Forces and potentials from energy bounds for ¹Σg⁺, ³Σu⁺ and ¹Σu⁺ in two electrons on charges 1, 1/2 and 1 (line, R = 3 bohr)

Two electrons move in the continuum around fixed point charges: X(1), X(2) and X(3) lie on a line in that order, with spacing R, where R = 3. In atomic units Ĥ = h₁ + h₂ + 1/r₁₂, with h = −∇²/2 − 1/r_X(1) − (1/2)/r_X(2) − 1/r_X(3). Energies omit the Coulomb energy among the centres, 2·(1/2)/3 + 1/6 = 0.5. The point group is D∞h, of whose rotations about the z axis only multiples of 45° are used to sort the states. In each of the sectors ¹Σg⁺ (totally symmetric), ³Σu⁺ (transforming like z) and ¹Σu⁺, the levels are E₀ ≤ E₁ ≤ …, with each multiplet counted once. What does an enclosure of E₀ prove about the exact state?

Bounds are rounded outwards (lower ones and ρ down, upper ones up), and the factor 2λ + 2c − s is rounded up. Relative widths come from the printed numbers.

Certified lower bounds on the levels of h include −0.8782 (1σg), −0.8250 (1σu), −0.5629 (2σg) and −0.3176 (2σu). Their sums bound the levels of Ĥ, as the repulsion is positive. Bazley's projection, 1/r₁₂ ≥ (Q r₁₂ Q)⁻¹ with Q spanned by the pairs of 43 orbitals, restores part of it:

sector | some low configurations without repulsion | Bazley's E₀ ≥ | Bazley's E₁ ≥
¹Σg⁺ | (1σg)² −1.7564, (1σu)² −1.6500, 1σg 2σg −1.4411 | −1.5184 | −1.2539
³Σu⁺ | 1σg 1σu −1.7032, 1σu 2σg −1.3879, 1σg 2σu −1.1958 | −1.5131 | −1.1328
¹Σu⁺ | 1σg 1σu −1.7032, 1σu 2σg −1.3879, 1σg 2σu −1.1958 | −1.2642 | −1.0609

A normalized ψ of K correlated Gaussians has λ = ⟨Ĥ⟩ and r = (Ĥ − λ)ψ. Even with half its kinetic energy, h is certified to stay above −1.53. So with T the electrons' kinetic energy and any s > 0, Ĥ + c ≥ (T + s)/2 for c = 3.06 + s/2. Given ρ ≤ E₁ and μ ≥ ⟨r|(Ĥ + c)⁻¹|r⟩, the weighted Temple inequality bounds λ − E₀ by ε = μ(ρ + c)/(ρ − λ). Where Bazley's bound on E₀ is closer, ε is the distance to that. The part χ of ψ orthogonal to the exact state lies above ρ and has ⟨χ|Ĥ − E₀|χ⟩ ≤ ε, so ‖χ‖² ≤ b = ε/(ρ − λ) and ⟨χ|T|χ⟩ ≤ τ = 2ε + (2λ + 2c − s)b. By hydrogen's inequality ⟨χ|1/r|χ⟩ ≤ ‖χ‖‖∇χ‖, its 1/r₁₂ is at most √(bτ), and its Σ1/r over both electrons twice that. For an operator A ≥ 0, √⟨A⟩ obeys the triangle inequality, so the exact mean lies between the two values (√⟨ψ|A|ψ⟩ ± √⟨χ|A|χ⟩)², once the larger is divided by 1 − b. Each step is rounded outwards, with μ covering the rounding of λ, and each ± has one more unit in its last digit for the rounding of the root before it.

¹Σg⁺ has ρ = −1.254, s = 1 and c = 3.56. Some smaller bases give:

K | λ | μ | ε | b | τ | √(T in ψ) ± √τ | exact T
32 | −1.51702 | 0.000124 | 0.00109 | 0.00415 | 0.0151 | 0.981 ± 0.124 | [0.73, 1.23]
64 | −1.517074 | 1.22×10⁻⁵ | 0.000107 | 0.000407 | 0.00148 | 0.9807 ± 0.0386 | [0.88, 1.04]
128 | −1.51707875 | 7.12×10⁻⁷ | 0.00000625 | 2.38×10⁻⁵ | 8.61×10⁻⁵ | 0.98069 ± 0.00929 | [0.943, 0.981]

At K = 256 (95 s), λ = −1.51707897 and μ = 1.32×10⁻⁷. Rounding up, ε = 0.00000116, b = 0.00000116/0.26307897 = 4.41×10⁻⁶, τ = 2·0.00000116 + 3.09·4.41×10⁻⁶ = 1.60×10⁻⁵ and √(bτ) = 8.40×10⁻⁶.

A | mean in ψ | its root ± √(bound in χ) | exact mean | relative width
T | 0.961757 | 0.98069 ± 0.00401 | [0.953, 0.970] | 1.8%
1/r₁₂ | 0.190368 | 0.43631 ± 0.00291 | [0.1878, 0.1930] | 2.7%
Σ1/r_X(1) | 1.146038 | 1.07053 ± 0.00411 | [1.137, 1.155] | 1.6%
Σ1/r_X(2) | 0.754257 | 0.86848 ± 0.00411 | [0.747, 0.762] | 2.0%

³Σu⁺ has ρ = −1.133, s = 1 and c = 3.56. Some smaller bases give:

K | λ | μ | ε | b | τ | √(T in ψ) ± √τ | exact T
16 | −1.51178 | 0.000577 | 0.00132 | 0.00349 | 0.0135 | 0.999 ± 0.118 | [0.77, 1.26]
32 | −1.512015 | 5.95×10⁻⁵ | 0.000382 | 0.00101 | 0.00390 | 0.9989 ± 0.0626 | [0.87, 1.13]
64 | −1.5120375 | 5.07×10⁻⁶ | 0.0000325 | 8.58×10⁻⁵ | 0.000331 | 0.9989 ± 0.0183 | [0.961, 1.035]

At K = 128 (28 s), λ = −1.51203942 and μ = 3.59×10⁻⁷. Rounding up, ε = 0.00000230, b = 0.00000230/0.37903942 = 6.07×10⁻⁶, τ = 2·0.00000230 + 3.10·6.07×10⁻⁶ = 2.35×10⁻⁵ and √(bτ) = 1.20×10⁻⁵.

A | mean in ψ | its root ± √(bound in χ) | exact mean | relative width
T | 0.997725 | 0.99886 ± 0.00486 | [0.988, 1.008] | 2.0%
1/r₁₂ | 0.182368 | 0.42705 ± 0.00348 | [0.1794, 0.1854] | 3.3%
Σ1/r_X(1) | 1.162360 | 1.07813 ± 0.00491 | [1.151, 1.173] | 1.9%
Σ1/r_X(2) | 0.734824 | 0.85722 ± 0.00491 | [0.726, 0.744] | 2.4%

¹Σu⁺ has ρ = −1.061, s = 1 and c = 3.56. Some smaller bases give:

K | λ | μ | ε | b | τ | √(T in ψ) ± √τ | exact T
32 | −1.25376 | 0.000555 | 0.00720 | 0.0374 | 0.150 | 0.844 ± 0.389 | [0.2, 1.6]
64 | −1.253982 | 5.08×10⁻⁵ | 0.000658 | 0.00341 | 0.0137 | 0.844 ± 0.119 | [0.52, 0.94]
128 | −1.2540020 | 4.96×10⁻⁶ | 0.0000643 | 0.000334 | 0.00134 | 0.8439 ± 0.0368 | [0.65, 0.78]

At K = 256 (87 s), λ = −1.25400373 and μ = 7.72×10⁻⁷. Rounding up, ε = 0.00001000, b = 0.00001000/0.19300373 = 5.19×10⁻⁵, τ = 2·0.00001000 + 3.62·5.19×10⁻⁵ = 0.000208 and √(bτ) = 0.000104.

A | mean in ψ | its root ± √(bound in χ) | exact mean | relative width
T | 0.71223 | 0.8439 ± 0.0146 | [0.687, 0.738] | 7.2%
1/r₁₂ | 0.33856 | 0.5819 ± 0.0103 | [0.326, 0.351] | 7.4%
Σ1/r_X(1) | 0.92225 | 0.9603 ± 0.0146 | [0.894, 0.951] | 6.2%
Σ1/r_X(2) | 0.92061 | 0.9595 ± 0.0146 | [0.892, 0.949] | 6.2%

The total energy E is E₀ ∈ [λ − ε, λ] plus the centres' own 0.5. The virial theorem gives the force on a uniform stretch, −R dE/dR = E + ⟨T⟩:

state | E | E + ⟨T⟩ | dE/dR | the frame tends to
¹Σg⁺ | [−1.0171, −1.0170] | [−0.0641, −0.0470] | [0.0156, 0.0214] | shrink
³Σu⁺ | [−1.0121, −1.0120] | [−0.0241, −0.0040] | [0.0013, 0.0081] | shrink
¹Σu⁺ | [−0.7541, −0.7540] | [−0.0671, −0.0160] | [0.005, 0.023] | shrink

The exact means are ordered (with overlapping ones in braces) as follows.
T: ¹Σu⁺ < ¹Σg⁺ < ³Σu⁺
1/r₁₂: ³Σu⁺ < ¹Σg⁺ < ¹Σu⁺
Σ1/r_X(1): ¹Σu⁺ < {¹Σg⁺, ³Σu⁺}
Σ1/r_X(2): ³Σu⁺ < ¹Σg⁺ < ¹Σu⁺